Heat-bath dynamics of an Ising chain with a three-spin coupling

Each site of an infinite chain has a spin + or −. A configuration's weight has a factor 3 for each triple of consecutive spins whose product is +, 1/2 for each pair of equal neighbours and 1/2 for each + spin. At rate 1 each site is redrawn given all the others. Bound the generator's gap Δ in equilibrium.

All bounds are rounded outwards (lower ones down, upper ones up). The percentage width comes from the printed bounds, as does the percentage after “at least”, which is rounded down.

Minus the generator is H = Σhᵢ, with projectors hᵢ = 1 − (conditional average over site i). In each context, with a dot for that site, the odds of +:− are
27:8 in ++·++
3:8 in ++·+− −+·++
1:6 in ++·−+ +−·++ −+·−− −−·+−
3:2 in ++·−− −−·++
1:54 in +−·+− −+·−+
2:3 in +−·−+
6:1 in +−·−− −−·−+
1:24 in −+·+−
54:1 in −−·−−

Path coupling gives Δ ≥ κ if a one-site difference between two copies always heals faster, by κ, than it spreads. It spreads to a neighbour at the difference of that neighbour's two flip rates. The worst contexts, one for each net rate:
context | healing rate | spreading rates at offsets −2,−1,1,2 | net
++++·++++ | 1 | 192/385, 22/35, 22/35, 192/385 | −69/55
++−−·−−+− | 1 | 16/35, 323/385, 323/385, 48/385 | −97/77
+++−·+−−− | 1 | 16/35, 22/35, 323/385, 16/35 | −76/55
+++−·+−++ | 1 | 16/35, 22/35, 323/385, 192/385 | −548/385
++−−·−−++ | 1 | 16/35, 323/385, 323/385, 16/35 | −613/385
So it fails.

H² is H plus anticommutators, and only nearby ones can be negative. They obey {hᵢ,hⱼ} ≥ −c(hᵢ + hⱼ), with c the largest canonical correlation below 1 between the two sites, given the rest. The leading cases at each distance, one for each nonzero value:
context | joint weights | c²
++··++ | [[27,8], [8,48]] | 1232²/(35·56·35·56) = 484/1225
++··+− | [[27,72], [8,432]] | 11088²/(99·440·35·504) = 4/25
++··−+ | [[3,18], [8,12]] | 108²/(21·20·11·30) = 162/1925
+−··+− | [[1,24], [6,36]] | 108²/(25·42·7·60) = 162/6125
+−··−+ | [[1,54], [54,9]] | 2907²/(55·63·55·63) = 104329/148225
−+··+− | [[3,8], [8,432]] | 1232²/(11·440·11·440) = 196/3025
++·+·++ | [[81,24], [24,64]] | 4608²/(105·88·105·88) = 36864/148225
++·+·+− | [[27,72], [8,192]] | 4608²/(99·200·35·264) = 12288/105875
++·+·−+ | [[27,162], [8,432]] | 10368²/(189·440·35·594) = 9216/148225
++·+·−− | [[27,18], [8,48]] | 1152²/(45·56·35·66) = 3072/13475
++·−·++ | [[1,6], [6,4]] | 32²/(7·10·7·10) = 256/1225
++·−·+− | [[1,54], [6,36]] | 288²/(55·42·7·90) = 768/13475
−+·+·−− | [[3,2], [8,48]] | 128²/(5·56·11·50) = 1024/9625
So c ≤ 323/385 and 192/385 at distances 1 and 2: H² ≥ (1 − 2Σc)H has coefficient −1.68 and fails.

The transfer matrix on ++, +−, −+, −− is [[3,4,0,0], [0,0,2,6], [1,12,0,0], [0,0,6,2]]/4. From 8x⁴ − 10x³ − 9x² − 40x + 32 = 0 its top eigenvalue is 2.335, with left vector (1, 8.574, 6.339, 7.009) and right (1, 1.585, 2.143, 1.752). Unrounded, these give P(+++) = 0.00794, P(++−) = 0.0168, P(+−+) = 0.0973, P(+−−) = 0.239, P(−++) = 0.0168, P(−+−) = 0.319, P(−−+) = 0.239, P(−−−) = 0.0650, which add up to 1 before rounding.

Upper bounds. A test function Σₓe^(ikx)uₓ gives Δ ≤ f/S, its Dirichlet form over its variance, per site. Below, [w] is 1 where the string w occurs and 0 elsewhere. For u = [+−−+] at k = 2π/3, f sums probability × rate × |change|² over one direction of each move that contributes: ++(−→+)−+ 0.0093660 × 1/7 × 1; ++(−→+)−−+ 0.0020057 × 3/5 × 1; −+(−→+)−+ 0.17812 × 1/55 × 1; −+(−→+)−−+ 0.038144 × 1/7 × 1; +−(−→+)++ 0.0093660 × 1/7 × 1; +−(−→+)+− 0.17812 × 1/55 × 1; +−(−→+)−−+ 0.0085982 × 6/7 × 1; +−−(−→+)++ 0.0020057 × 3/5 × 1; +−−(−→+)+− 0.038144 × 1/7 × 1; +−−(−→+)−+ 0.0085982 × 6/7 × 1; +−−(−→+)−−+ 0.0018413 × 54/55 × 4; +−−(−→+)−−− 0.00050178 × 54/55 × 1; −−−(−→+)−−+ 0.00050178 × 54/55 × 1. S is the Fourier sum of the covariances at all distances, and both come from unrounded values. The best few distinct bounds from each length of string, with k the best multiple of π/2 or π/3 for each u:
u | mean | covariance at distance 0, 1, … | k | S | f | Δ ≤
spin | −0.279 | 0.922, −0.421, −0.0992 | 2π/3 | 2.49 | 0.280 | 0.113
[+−] | 0.336 | 0.223, −0.113, −0.0204 | 2π/3 | 0.613 | 0.0831 | 0.136
[−−] | 0.304 | 0.211, −0.0272, −0.0782 | 2π/3 | 0.589 | 0.0638 | 0.109
[+−−] | 0.239 | 0.182, −0.0569, −0.0569 | 2π/3 | 0.558 | 0.0817 | 0.147
[−+−] | 0.319 | 0.217, −0.102, −0.0140 | 2π/3 | 0.583 | 0.0641 | 0.110
[+−−+] | 0.187 | 0.152, −0.0351, −0.0351, 0.0643 | 2π/3 | 0.46388 | 0.045415 | 0.0980
Optimizing u on 3, 4, 5, 7, 9 sites (4, 8, 16, 64, 256 parameters, 0.7 s) gives Δ ≤ 0.0743, 0.0708, 0.0705, 0.0699, 0.0697 at k = 11π/16.

Lower bounds. Let εₘ be the least nonzero level of m consecutive terms with the worst fixed boundary. Terms more than 2 apart commute, so their products are ≥ 0, and ‖h‖ ≤ 1. Squaring the block and adding its translates, as Knabe did, then gives Δ ≥ (mεₘ − 2²)/(m − 2), which no length below makes positive. A semidefinite program also finds a γ for which H² − γH splits into positive m-term pieces and positive distant products, so Δ ≥ γ.
m | largest matrix | εₘ ≥ | that boundary | unknowns in the program | γ | seconds
3 | 8 | 0.1218 | +−…−+ | 96 | 0.0312 | 0.06
4 | 16 | 0.1255 | +−…+− | 448 | 0.0492 | 0.1
5 | 32 | 0.1062 | +−…−− | 1920 | 0.0561 | 2
6 | 64 | 0.0908 | +−…−+ | 7936 | 0.0613 | 86
7 | 128 | 0.0923 | +−…+− | – | not run | 0.1
8 | 256 | 0.0872 | +−…−− | – | not run | 0.6

So 0.0613 ≤ Δ ≤ 0.0697, a width of 12% of the upper bound. The level ε₈ exceeds Δ by at least 25%.